14 spin-polarized electrons on Haldane's sphere at 2l = 29 with Coulomb repulsion

N = 14 spin-polarized electrons share the 30 orbitals of one Landau level on a sphere, a finite shell with l = 29/2. That is the value 2l = 2 N + 1 of the anti-Pfaffian ν = 1/2 state. With n_m the number of pairs of angular momentum 2l − m (m odd), and Haldane's pseudopotentials V_m as coefficients,
H = 0.4612 n₁ + 0.2934 n₃ + 0.2352 n₅ + 0.204 n₇ + 0.1842 n₉ + 0.1705 n₁₁ + 0.1604 n₁₃ + 0.1529 n₁₅ + 0.1471 n₁₇ + 0.1427 n₁₉ + 0.1393 n₂₁ + 0.1368 n₂₃ + 0.1351 n₂₅ + 0.134 n₂₇ + 0.1335 n₂₉.
These are the rounded values for 1/r (in units of e²/εℓ) in the n = 0 Landau level, with r the chord in magnetic lengths ℓ and radius √(29/2). There is no neutralizing background. Bound the ground-state energy E.

Bounds are rounded outwards (lower ones down, upper ones up), and the certificate's constant down. Gaps come from the printed numbers.

The 15 numbers n_m ≥ 0 sum to 91. Spread evenly over the pair states they give 20.704, the mean energy of all 1.4×10⁸ states. The occupations 100001111110000000011111100001 of the L_z orbitals give E ≤ 19.645. An unrestricted determinant (0.3 s) gives E ≤ 19.524. Gaps to the best upper bound are given as shares of the 1.180 gained below that mean.

Minimizing ⟨H⟩ over mean n_m, under conditions that every state obeys, bounds E from below. The rank-k density multipole has the square G_k = 14 + 2 Σ R_k(m) n_m ≥ 0, where the 6j symbol in R_k(m) = 30(−1)^m{29/2 29/2 29−m; 29/2 29/2 k} makes it a polynomial in x = (29 − m)(30 − m)/449.5 − 1: R₁ = x, R₂ = (2697 x² + 6 x − 899)/1792.
With G₁ alone, the minimum 16.681 has n₉ ≈ 85.08 and n₁₁ = 77/13, where R₁ ≈ −0.066, −0.239 and G₁ = 0. Dually, with rounded multipliers, every V_m ≥ 0.1893 + 0.0790 R₁, and Σ R_k n_m ≥ −7, so E ≥ 91·0.1893 − 7·0.0790 ≥ 16.673.
With G₁ and G₂ alone, the minimum 17.937 has n₅ ≈ 29.16, n₇ ≈ 40.04 and n₂₉ ≈ 21.80, where R₂ ≈ −0.332, −0.477, 1.000 and G₁ = G₂ = 0. Dually, again with rounded multipliers, every V_m ≥ 0.2095 + 0.1192 R₁ + 0.0431 R₂, so E ≥ 91·0.2095 − 7·0.1623 ≥ 17.928.
With G₁, …, G₃ alone, the minimum 18.613 has n₃ ≈ 15.35, n₅ ≈ 33.42, n₁₅ ≈ 6.28 and n₁₇ ≈ 35.94, where R₃ ≈ −0.400, −0.415, 0.425, 0.288 and G₁ = G₂ = G₃ = 0.
With G₁, …, G₄ alone, the minimum 18.772 has n₃ ≈ 24.40, n₅ ≈ 16.37, n₁₃ ≈ 33.33, n₁₅ ≈ 8.29 and n₂₉ ≈ 8.61, where R₄ ≈ −0.391, −0.006, −0.096, −0.335, 1.000 and G₁ = G₂ = G₃ = G₄ = 0.
Each row gives the bound, and the multipole that its minimum violates most, both from unrounded n_m.
conditions | E ≥ | gap | worst multipole | time
G_k, k ≤ 1 | 16.681 | 241% | G₂ = −75 | <1 ms
G_k, k ≤ 2 | 17.937 | 134% | G₃ = −69 | 1 ms
G_k, k ≤ 3 | 18.613 | 77% | G₄ = −34 | 1 ms
G_k, k ≤ 4 | 18.772 | 64% | G₁₅ = −27 | 2 ms
G_k, k ≤ 5 | 18.803 | 61% | G₁₃ = −9.4 | 2 ms
G_k, k ≤ 6 | 18.803 | 61% | G₁₃ = −9.4 | 3 ms
G_k, k ≤ 8 | 18.803 | 61% | G₁₃ = −9.4 | 4 ms
G_k, k ≤ 10 | 18.803 | 61% | G₁₃ = −9.4 | 4 ms
G_k, k ≤ 12 | 18.803 | 61% | G₁₃ = −13 | 6 ms
G_k, k ≤ 16 | 18.805 | 61% | G₂₃ = −0.27 | 10 ms
G_k, k ≤ 20 | 18.805 | 61% | G₂₃ = −0.27 | 10 ms
G_k, k ≤ 28 | 18.805 | 61% | all ≥ 0 | 20 ms
Onsager's choice, subtracting the potential's own multipole expansion, gives 16.771 (gap 233%).

A rounded certificate for the full linear program subtracts
0.0817 G₁ + 0.0497 G₂ + 0.0252 G₃ + 0.0096 G₄ + 0.0023 G₅ + 0.0003 G₁₁ + 0.0003 G₁₂ + 0.0002 G₁₃
from H, leaving the constant −2.37020 and pair energies ≥ 0.23259. So E ≥ 91·0.23259 − 2.37020 ≥ 18.795. The best trial state's excess of 0.729 over that sits, by unrounded values, in n₁ (43%), G₂ (17%), G₃ (15%), G₁ (10%) and G₄ (9%), with the other 6% in smaller terms. The unrounded certificate, which isn't printed, proves the stronger 18.805.

For cubic O, O†O + OO† has no three-body part, so it constrains the n_m too. Its positivity for O = a†a†a† (T1: 39 blocks up to 5×5, 60 ms) gives 18.992 (gap 45%). Adding O = a†a†a (T2: 43 blocks up to 15×15, 0.2 s) gives 19.114 (gap 35%). In all, 19.114 ≤ E ≤ 19.524, with the lower bound from the run with T2, whose own certificate isn't printed.

The mean n_m for m ≤ 19 at each optimum, and the structure factor from all the unrounded n_m (uncertified):
m | x | spread evenly | linear program | + T1, T2 | best trial
1 | 0.81 | 11.92 | 0 | 3.44 | 6.36
3 | 0.56 | 11.09 | 27.37 | 18.96 | 14.76
5 | 0.33 | 10.25 | 8.30 | 11.13 | 11.58
7 | 0.13 | 9.41 | 0 | 6.36 | 7.38
9 | −0.07 | 8.58 | 8.51 | 7.37 | 7.90
11 | −0.24 | 7.74 | 12.87 | 9.16 | 9.18
13 | −0.39 | 6.90 | 13.61 | 9.02 | 8.51
15 | −0.53 | 6.07 | 4.06 | 7.25 | 6.57
17 | −0.65 | 5.23 | 0.28 | 5.08 | 4.79
19 | −0.76 | 4.39 | 3.42 | 3.53 | 3.86
G_k/14 for k = 1, …, 12, linear program: 0, 0, 0, 0, 0, 1.91, 3.41, 0.75, 0.96, 0.40, 0, 0.
+ T1, T2: 0.00, 0.05, 0.13, 0.27, 0.52, 1.82, 1.48, 1.07, 0.77, 0.55, 0.40, 0.30.
Best trial: 0.06, 0.18, 0.32, 0.48, 0.59, 1.29, 1.19, 0.73, 0.69, 0.62, 0.55, 0.47.

Adding ⟨H⟩ ≤ 19.524 and extremizing each quantity proves that every ground state has 3.37 ≤ ⟨n₁⟩ ≤ 8.53, 5.53 ≤ ⟨n₃⟩ ≤ 20.42, 3.09 ≤ ⟨G₆⟩ ≤ 34.82 and G₁ ≤ 4.45. As L(L + 1) = 224.75 G₁, its angular momentum is L ≤ 31, out of a possible 112.